Order of two Bloch levels at M in a tetragonal lattice with space group P4̄2m

A particle in the infinite continuum has H = −∇² + V, with

V = 0.4 C₁ − 0.2 C₂ + 0.2 C₃
C₁ = cos z
C₂ = cos x cos z + cos y cos z
C₃ = sin x sin y sin 2z

The coordinates are the phases bᵢ·r of the cell's reciprocal basis, so ∇² = ∂x² + ∂y² + 0.25∂z², with energies in units of ħ²b₁²/2m. Reciprocal vectors G = (h, j, l) have integer entries, and |G|² = h² + j² + 0.25l².

At Bloch vector k = (1/2, 1/2, 0), sector A is even under (x, y, z) → (−y, −x, z) and (−x, y, −z). Sector B is even under (−y, −x, z), and odd under (y, −x, −z). Bound their lowest levels, E_A and E_B, and Δ = E_B − E_A.

Bounds are rounded outwards (lower ones down, upper ones up). Percentages and bounds on Δ come from the printed numbers.

Term by term V ≥ −(0.4×1 + 0.2×2 + 0.2×1) = −1, and subdividing the cell proves V ≥ v = −0.801.

Sector A has symmetrized waves of kinetic energy 0.5, 0.75, 0.75, …, of which 15 are needed.

function | kinetic energy t | mean square
f₁ = cos(x/2) cos(y/2) | 0.5 | 1/4
f₂ = cos(x/2) cos(y/2) cos z | 0.75 | 1/8
f₃ = sin(x/2) sin(y/2) sin z | 0.75 | 1/8
f₄ = cos(x/2) cos(y/2) cos 2z | 1.5 | 1/8
f₅ = sin(x/2) sin(y/2) sin 2z | 1.5 | 1/8
f₆ = cos(3x/2) cos(y/2) + cos(x/2) cos(3y/2) | 2.5 | 1/2
f₇ = cos(3x/2) cos(y/2) cos z + cos(x/2) cos(3y/2) cos z | 2.75 | 1/4
f₈ = sin(3x/2) sin(y/2) sin z + sin(x/2) sin(3y/2) sin z | 2.75 | 1/4
f₉ = sin(x/2) sin(y/2) sin 3z | 2.75 | 1/8
f₁₀ = cos(3x/2) cos(y/2) cos 2z + cos(x/2) cos(3y/2) cos 2z | 3.5 | 1/4
f₁₁ = sin(3x/2) sin(y/2) sin 2z + sin(x/2) sin(3y/2) sin 2z | 3.5 | 1/4
f₁₂ = sin(3x/2) sin(3y/2) sin z | 4.75 | 1/8
f₁₃ = sin(3x/2) sin(y/2) sin 3z + sin(x/2) sin(3y/2) sin 3z | 4.75 | 1/4
f₁₄ = sin(3x/2) sin(3y/2) sin 2z | 5.5 | 1/8
f₁₅ = sin(3x/2) sin(3y/2) sin 3z | 6.75 | 1/8

C₁f₁ = f₂
C₂f₁ = f₂ + (1/2) f₇
C₃f₁ = (1/4) f₅ + (1/4) f₁₁ + (1/4) f₁₄
Vf₁ = 0.2 f₂ + 0.05 f₅ − 0.1 f₇ + 0.05 f₁₁ + 0.05 f₁₄
C₁f₂ = (1/2) f₁ + (1/2) f₄
C₂f₂ = (1/2) f₁ + (1/2) f₄ + (1/4) f₆ + (1/4) f₁₀
C₃f₂ = (1/8) f₃ + (1/8) f₈ + (1/8) f₉ + (1/8) f₁₂ + (1/8) f₁₃ + (1/8) f₁₅
Vf₂ = 0.1 f₁ + 0.025 f₃ + 0.1 f₄ − 0.05 f₆ + 0.025 f₈ + 0.025 f₉ − 0.05 f₁₀ + 0.025 f₁₂ + 0.025 f₁₃ + 0.025 f₁₅

So f₁ has energy θ = 0.5, and squared couplings (after normalization) w₂ = 0.2²/2 = 0.02, w₅ = 0.05²/2 = 0.00125, w₇ = 0.1² = 0.01, w₁₁ = 0.05² = 0.0025 and w₁₄ = 0.05²/2 = 0.00125. Orthogonal to f₁ and f₂, H ≥ t + v ≥ 0.75 − 0.801 = −0.051. So E = −0.052 is a lower bound if the Schur complement of H − E on f₁ and f₂ is nonnegative. Each other function lowers that by at most the product of its couplings over t + v − E, which leaves 1/4 × [[a, b], [b, c]], with
a = 0.552 − 0.00125/0.751 − 0.01/2.001 − 0.0025/2.751 − 0.00125/4.751 ≥ 0.5441
c = 0.401 − 0.0003125/0.001 − 0.005/0.751 − 0.005/1.751 − 0.0009375/2.001 − 0.0025/2.751 − 0.0009375/4.001 − 0.0003125/6.001 ≥ 0.0773
b = 0.1
As a > 0 and ac ≥ b², E_A ≥ −0.052. From above, f₁ + u f₂ has energy (0.5 + 0.2 u + 0.375 u²)/(1 + 0.5 u²), and u = −0.64 gives E_A ≤ 0.437.

Sector B starts at t = 0.5, 0.75, 0.75, …, of which 15 are needed.

function | t | mean square
g₁ = sin(x/2) sin(y/2) | 0.5 | 1/4
g₂ = sin(x/2) sin(y/2) cos z | 0.75 | 1/8
g₃ = cos(x/2) cos(y/2) sin z | 0.75 | 1/8
g₄ = sin(x/2) sin(y/2) cos 2z | 1.5 | 1/8
g₅ = cos(x/2) cos(y/2) sin 2z | 1.5 | 1/8
g₆ = sin(3x/2) sin(y/2) + sin(x/2) sin(3y/2) | 2.5 | 1/2
g₇ = sin(3x/2) sin(y/2) cos z + sin(x/2) sin(3y/2) cos z | 2.75 | 1/4
g₈ = cos(3x/2) cos(y/2) sin z + cos(x/2) cos(3y/2) sin z | 2.75 | 1/4
g₉ = cos(x/2) cos(y/2) sin 3z | 2.75 | 1/8
g₁₀ = sin(3x/2) sin(y/2) cos 2z + sin(x/2) sin(3y/2) cos 2z | 3.5 | 1/4
g₁₁ = cos(3x/2) cos(y/2) sin 2z + cos(x/2) cos(3y/2) sin 2z | 3.5 | 1/4
g₁₂ = cos(3x/2) cos(3y/2) sin z | 4.75 | 1/8
g₁₃ = cos(3x/2) cos(y/2) sin 3z + cos(x/2) cos(3y/2) sin 3z | 4.75 | 1/4
g₁₄ = cos(3x/2) cos(3y/2) sin 2z | 5.5 | 1/8
g₁₅ = cos(3x/2) cos(3y/2) sin 3z | 6.75 | 1/8

C₁g₁ = g₂
C₂g₁ = −g₂ + (1/2) g₇
C₃g₁ = (1/4) g₅ − (1/4) g₁₁ + (1/4) g₁₄
Vg₁ = 0.6 g₂ + 0.05 g₅ − 0.1 g₇ − 0.05 g₁₁ + 0.05 g₁₄
C₁g₂ = (1/2) g₁ + (1/2) g₄
C₂g₂ = −(1/2) g₁ − (1/2) g₄ + (1/4) g₆ + (1/4) g₁₀
C₃g₂ = (1/8) g₃ − (1/8) g₈ + (1/8) g₉ + (1/8) g₁₂ − (1/8) g₁₃ + (1/8) g₁₅
Vg₂ = 0.3 g₁ + 0.025 g₃ + 0.3 g₄ − 0.05 g₆ − 0.025 g₈ + 0.025 g₉ − 0.05 g₁₀ + 0.025 g₁₂ − 0.025 g₁₃ + 0.025 g₁₅

Here θ = 0.5, and w₂ = 0.6²/2 = 0.18, w₅ = 0.05²/2 = 0.00125, w₇ = 0.1² = 0.01, w₁₁ = 0.05² = 0.0025 and w₁₄ = 0.05²/2 = 0.00125. Keeping g₁ and g₂, with E = −0.053 below 0.75 − 0.801:
a = 0.553 − 0.00125/0.752 − 0.01/2.002 − 0.0025/2.752 − 0.00125/4.752 ≥ 0.5451
c = 0.4015 − 0.0003125/0.002 − 0.045/0.752 − 0.005/1.752 − 0.0009375/2.002 − 0.0025/2.752 − 0.0009375/4.002 − 0.0003125/6.002 ≥ 0.1808
b = 0.3
As a > 0 and ac ≥ b², E_B ≥ −0.053. From above, g₁ + u g₂ has energy (0.5 + 0.6 u + 0.375 u²)/(1 + 0.5 u²), and u = −1.1 gives E_B ≤ 0.184.

So far −0.49 ≤ Δ ≤ 0.236, which leaves the order open. Now let P project on a sector's n functions of least kinetic energy, listed above or not. Ritz's upper bound ignores the rest. Schur's lower bound keeps the couplings to them, but lowers V to −0.801 among them. Aronszajn's lowers W = V + 0.801 ≥ 0 to WP(PWP)⁻¹PW, and also bounds the second level, which Temple's inequality needs.

sector | n | Ritz (upper) | Schur | Aronszajn | Temple | (upper − best lower)/splitting | time
A | 1 | 0.50 | −0.09 | −0.07 | no bound | 206% | 4 ms
A | 3 | 0.436 | 0.390 | 0.409 | 0.104 | 9.8% | 4 ms
A | 10 | 0.4263 | 0.4245 | 0.4246 | 0.4052 | 0.61% | 5 ms
A | 24 | 0.424991 | 0.424963 | 0.424964 | 0.424279 | 0.0098% | 6 ms
A | 53 | 0.42496697 | 0.42496692 | 0.42496692 | 0.42496486 | 1.8×10⁻⁵% | 10 ms
B | 1 | 0.50 | −0.29 | −0.12 | no bound | 224% | 4 ms
B | 3 | 0.183 | 0.111 | 0.127 | 0.072 | 20% | 4 ms
B | 10 | 0.1503 | 0.1479 | 0.1480 | 0.1388 | 0.83% | 5 ms
B | 24 | 0.148472 | 0.148411 | 0.148412 | 0.147863 | 0.022% | 7 ms
B | 53 | 0.14841806 | 0.14841799 | 0.14841799 | 0.14841675 | 2.5×10⁻⁵% | 11 ms

Hence −0.27654898 ≤ Δ ≤ −0.27654886, and B is lower. Among all the levels at this k (uncertified), E_A is band 4 and E_B is band 1.

First-order perturbation theory gives Δ = 0, missing the splitting. Second order gives 0.5 − 0.02/0.25 − 0.00125/1 − 0.01/2.25 − 0.0025/3 − 0.00125/5 ≈ 0.41322 for A, which is provably too low, by about 4.2% of |Δ|. For B it gives 0.5 − 0.18/0.25 − 0.00125/1 − 0.01/2.25 − 0.0025/3 − 0.00125/5 ≈ −0.22678, which is provably too low, by about 136% of |Δ|.

Against E_A ≈ 0.424967, at n = 10 the Ritz value, 0.426248, is 0.001281 too high and the Schur bound, 0.424593, is 0.000374 too low. The omitted part of the state has mean kinetic energy 3.8 and mean potential −0.08 (uncertified), where the bound assumes −0.801. Giving every omitted function the least of their kinetic energies, 3.5, makes the Schur bound 0.424298, which multiplies its error by 1.8. Using the floor −1 instead makes the Schur bound 0.424449, which multiplies its error by 1.4.